Classical Heisenberg spins on the square lattice, with J₁, J₂ and J₃

The infinite square lattice consists of the integer points (x, y), with metric R² = x² + y². Each site has a classical unit vector S in three dimensions, and H = Σ J Sᵢ·Sⱼ, counting each pair once, with couplings labelled by symmetry class.

class | R² | example | pairs per site
1 | 1 | (0,0) to (1,0) | 2
2 | 2 | (0,0) to (1,1) | 2
3 | 4 | (0,0) to (2,0) | 2

Bound the ground-state energy per site, E₀, for (J₁, J₂, J₃) = (20, 13, 6), (−3, 1, 1), (−4, 2, 1) and (−8, −1, 3).

Decimal bounds are rounded outwards (lower ones down, upper ones up). The field that saturates the spins is rounded up, and gaps come from the printed bounds.

The Luttinger–Tisza method relaxes |S| = 1 on every site to ⟨|S|²⟩ = 1 on average. The energy is then a quadratic form in Fourier modes, so E₀ ≥ min λ(k), where λ is Λ = ½ Σ J e^(ik·r), summed over the separations r. Here k·r = ux + vy.
Λ = J₁(cos u + cos v) + 2J₂ cos u cos v + J₃(cos 2u + cos 2v)

Symmetric points of the zone give:
k₁ = (0°, 0°): 2J₁ + 2J₂ + 2J₃
k₂ = (180°, 0°): 2J₃ − 2J₂
k₃ = (180°, 180°): 2J₂ + 2J₃ − 2J₁

For (20, 13, 6), in terms of each class's mean C = ⟨Sᵢ·Sⱼ⟩, the energy per site is E = 40C₁ + 26C₂ + 12C₃ ≥ −78. A squared sum of the spins a, b, c, … of a cluster is never negative, and averaging it over the cluster's symmetry images constrains these means. Brackets give the classes of its pairs. Elaborate squares can do better than simple ones, but are listed only where they match the best bound from λ.
On the centred square a (0,−1), b (−1,0), c (0,0), d (1,0), e (0,1) [ac, bc, cd, ce in class 1; ab, ad, be, de in 2; ae, bd in 3], ⟨|a + b + 2c + d + e|²⟩ = 8 + 16C₁ + 8C₂ + 4C₃, so L₁ = 2 + 4C₁ + 2C₂ + C₃ ≥ 0.
On the square a (0,0), b (1,0), c (0,1), d (1,1) [ab, ac, bd, cd in 1; ad, bc in 2], ⟨|a + b + c + d|²⟩ = 4 + 8C₁ + 4C₂, so L₂ = 1 + 2C₁ + C₂ ≥ 0.
On the sites of L₁, L₃ = ⟨|a + b + c + d + e|²⟩ = 5 + 8C₁ + 8C₂ + 4C₃ ≥ 0. So E + 43/2 = 6L₁ + 2L₂ + (3/2)L₃ ≥ 0.
In floating point, λ = 78, −14, −2 at the symmetric points. A numerical search suggests the line k = (180°, q). Along it, with t = cos q, λ = 12t² − 6t − 20, which is least at t = 1/4, where it is −83/4. The least found is −83/4, at k = (180°, 75.5°). A grid of N steps along each reciprocal period misses at most B(2π/N)²/8, where B sums bounds on Λ's second derivatives in those phases. With B = 140, the grids N = 8, 64, 8192 (refined only where needed, in interval arithmetic) have the least λ = −20.1421, −20.7305, −20.7500, and so prove E₀ ≥ −31.0, −20.90, −20.7501.
Coplanar spins at azimuth k·r on the site at r, with k = (180°, 75.5°), all at polar angle 90° (as whenever none is given), have C = (−0.3748100, −0.2503800, 0.0626901) and E ≤ −20.7499. So −20.7501 ≤ E₀ ≤ −20.7499. Relative to the size of the upper bound, the gaps were 276% (bonds), 3.6% (squares) and 0.00096% (Luttinger–Tisza, all from the grid and rounding). The lower bound used only ⟨|S|²⟩ = 1, so it holds for every mode. The uniform mode has eigenvalue 78, so at magnetization M, E ≥ −20.7501 + 98.7501M², and a field h ≥ 197.51, which adds −hM, saturates the spins.

For (−3, 1, 1), E = −6C₁ + 2C₂ + 2C₃ ≥ −10.
On (0,0), (1,0), (2,0) [ab, bc in 1; ac in 3], L₄ = ⟨|a − b + c|²⟩ = 3 − 4C₁ + 2C₃ ≥ 0.
On the sites of L₁, ⟨|a + b − 2c + d + e|²⟩ = 8 − 16C₁ + 8C₂ + 4C₃, so L₅ = 2 − 4C₁ + 2C₂ + C₃ ≥ 0. So E + 7/2 = (1/2)L₄ + L₅ ≥ 0.
Here λ = −2, 0, 10 at the symmetric points. A numerical search suggests the line k = (q, q). Along it, with t = cos q, λ = 6t² − 6t − 2, which is least at t = 1/2, where it is −7/2. The least found is −7/2, at k = (60°, 60°).
Coplanar spins with k = (60°, 60°) have C = (1/2, 1/4, −1/2) and E = −7/2. So E₀ = −7/2. The gaps were 186% (bonds) and 0 (squares).

For (−4, 2, 1), E = −8C₁ + 4C₂ + 2C₃ ≥ −14. Better, E + 4 = 2L₅ ≥ 0.
Here λ = −2, −2, 14 at the symmetric points. A numerical search suggests the line k = (−q, 180° + 2q). Along it, with t = cos q, λ = 8t⁴ − 8t³ + 2t² − 4, which is least at t = 0. The least found is −4, at k = (90°, 0°).
Coplanar spins with k = (90°, 0°) have C = (1/2, 0, 0) and E = −4. So E₀ = −4. The gaps were 250% (bonds) and 0 (squares).

For (−8, −1, 3), E = −16C₁ − 2C₂ + 6C₃ ≥ −24.
On the sites of L₄, ⟨|a − 2b + c|²⟩ = 6 − 8C₁ + 2C₃, so L₆ = 3 − 4C₁ + C₃ ≥ 0.
On the square a (0,−1), b (−1,0), c (1,0), d (0,1) [ab, ac, bd, cd in 2; ad, bc in 3], ⟨|b + c − a − d|²⟩ = 4 − 8C₂ + 4C₃, so L₇ = 1 − 2C₂ + C₃ ≥ 0. So E + 13 = L₄ + 3L₆ + L₇ ≥ 0.
Here λ = −12, 8, 20 at the symmetric points. A numerical search suggests the line k = (q, q). Along it, with t = cos q, λ = 10t² − 16t − 6, which is least at t = 4/5, where it is −62/5. The least found is −62/5, at k = (36.9°, 36.9°). With B = 44, the grids N = 8, 64, 8192 have the least λ = −12.3137, −12.3927, −62/5, and so prove E₀ ≥ −15.8, −12.446, −12.4001.
Coplanar spins with k = (36.9°, 36.9°) have C = (0.79968, 0.63950, 0.27899) and E ≤ −12.3999. So −12.4001 ≤ E₀ ≤ −12.3999. The gaps were 94% (bonds), 4.8% (squares) and 0.0016% (Luttinger–Tisza, all from the grid and rounding).